Building the Kantorovich potential of three electrons on 8 sites of a kagome lattice

A finite lattice model has three electrons, at most one per site. Along two unit vectors at 60°, the sites are A (3,0), B (4,0), C (3,1), D (1,2), E (2,2), F (3,2), G (1,3), H (0,4):

    A B
     C
  D E F
   G
  H

The gate-screened pair energy 120(1/r − 1/√(r² + 9)) is rounded to w = 82, 35, 27, 15, 12, 8, 6 at squared distances r² = 1, 3, 4, 7, 9, 13, 16. The mean occupations are ρ = A 0.4, B 0.6, C 0.2, D 0.6, E 0.35, F 0.15, G 0.55, H 0.15. A plan is a mixture of configurations (lists of occupied sites) with these means, and V is the least mean repulsion of any plan. No quantum state with these occupations has less.

The pair energies are
   B  C  D  E  F  G  H
A 82 82 27 35 27 15  8
B    82 15 27 35 12  6
C       35 82 82 27 12
D          82 27 82 35
E             82 82 27
F                35 15
G                   82

Given any potential u on the sites, call a configuration's repulsion minus its sum of u its net energy. If c is the lowest of the 56 net energies, averaging gives V ≥ c + Σ u_i ρ_i. Start from u = 0. The lowest configuration is AFH, so V ≥ c = 27 + 8 + 15 = 50.

If every lowest configuration has at most k electrons in a set S, but ρ(S) > k, raising u on S by δ gains δ(ρ(S) − k), until a fuller configuration ties. Each step scans many sets for an S with a large gain. It lists the configurations that are lowest, then one that ties with them soonest and its present net energy.
1. S = CDEFG has ρ = 1.85 but gets 1 from AFH. AFG has 2 there, at 77, so δ = 27. Now u = (0, 0, 27, 27, 27, 27, 27, 0), c = 23, V ≥ 72.95.
2. S = ABCDEG has ρ = 2.7 but gets at most 2 from AFG, AFH, BDF, DFH. BDG has 3 there, at 109 − 27 − 27 = 55, so δ = 32. Now u = (32, 32, 59, 59, 59, 27, 59, 0), c = −41, V ≥ 95.35.
3. S = ABCE has ρ = 1.55 but gets 1 from AFG, BDF, BDG. BEH has 2 there, at 60 − 32 − 59 = −31, so δ = 10. Now u = (42, 42, 69, 59, 69, 27, 59, 0), c = −51, V ≥ 100.85.
4. S = ACDE has ρ = 1.55 but gets 1 from AFG, BDF, BDG, BEH. ADF has 2 there, at 81 − 42 − 59 − 27 = −47, so δ = 4. Now u = (46, 42, 73, 63, 73, 27, 59, 0), c = −55, V ≥ 103.05.
5. S = ADEGH has ρ = 2.05 but gets at most 2 from ADF, AFG, BDF, BDG, BEH. AEH has 3 there, at 70 − 46 − 73 = −49, so δ = 6. Now u = (52, 42, 73, 69, 79, 27, 65, 6), c = −67, V ≥ 103.35.
6. S = C has ρ = 0.2 but gets none from ADF, AEH, AFG, BDG, BEH. ACG has 1 there, at 124 − 52 − 73 − 65 = −66, so δ = 1. Now u = (52, 42, 74, 69, 79, 27, 65, 6), c = −67, V ≥ 103.55.
7. S = ABCDE has ρ = 2.15 but gets at most 2 from ACG, ADF, AEH, AFG, BDG, BEH, CDH. BDE has 3 there, at 124 − 42 − 69 − 79 = −66, so δ = 1. Now u = (53, 43, 75, 70, 80, 27, 65, 6), c = −69, V ≥ 103.7.
8. S = EFG has ρ = 1.05 but gets at most 1 from ACG, ADF, AEH, BDE, BDG, BEH, CDH. AFG has 2 there, at 77 − 53 − 27 − 65 = −68, so δ = 1. Now u = (53, 43, 75, 70, 81, 28, 66, 6), c = −70, V ≥ 103.75.

The lowest configurations can now be mixed into ρ, and such a plan attains the bound:
probability | configuration | repulsion | sum of u
0.3 | BDG | 15 + 12 + 82 = 109 | 179
0.2 | ACG | 82 + 15 + 27 = 124 | 194
0.2 | BDE | 15 + 27 + 82 = 124 | 194
0.1 | ADF | 27 + 27 + 27 = 81 | 151
0.1 | BEH | 27 + 6 + 27 = 60 | 130
0.05 | AEH | 35 + 8 + 27 = 70 | 140
0.05 | AFG | 27 + 15 + 35 = 77 | 147
Hence V = 0.3·109 + 0.2·124 + 0.2·124 + 0.1·81 + 0.1·60 + 0.05·70 + 0.05·77 = 103.75, which is 64.92 below the mean field, Σ_{i<j} w_ij ρ_i ρ_j ≈ 168.67. Relative to that 64.92, the gap was 83% initially, 13% after step 2, 1.1% after step 4, 0.31% after step 6 and 0.077% after step 7.

A state with this density exceeds V by its mean net energy above c. The next configurations are BEG (1 above), CDH (1 above), AEG (2 above), CDG (3 above), ADG (5 above) and BDF (6 above). So any state with this density, quantum or classical, whose repulsion is at most 103.85 has at least 90% of its probability on the seven lowest ones.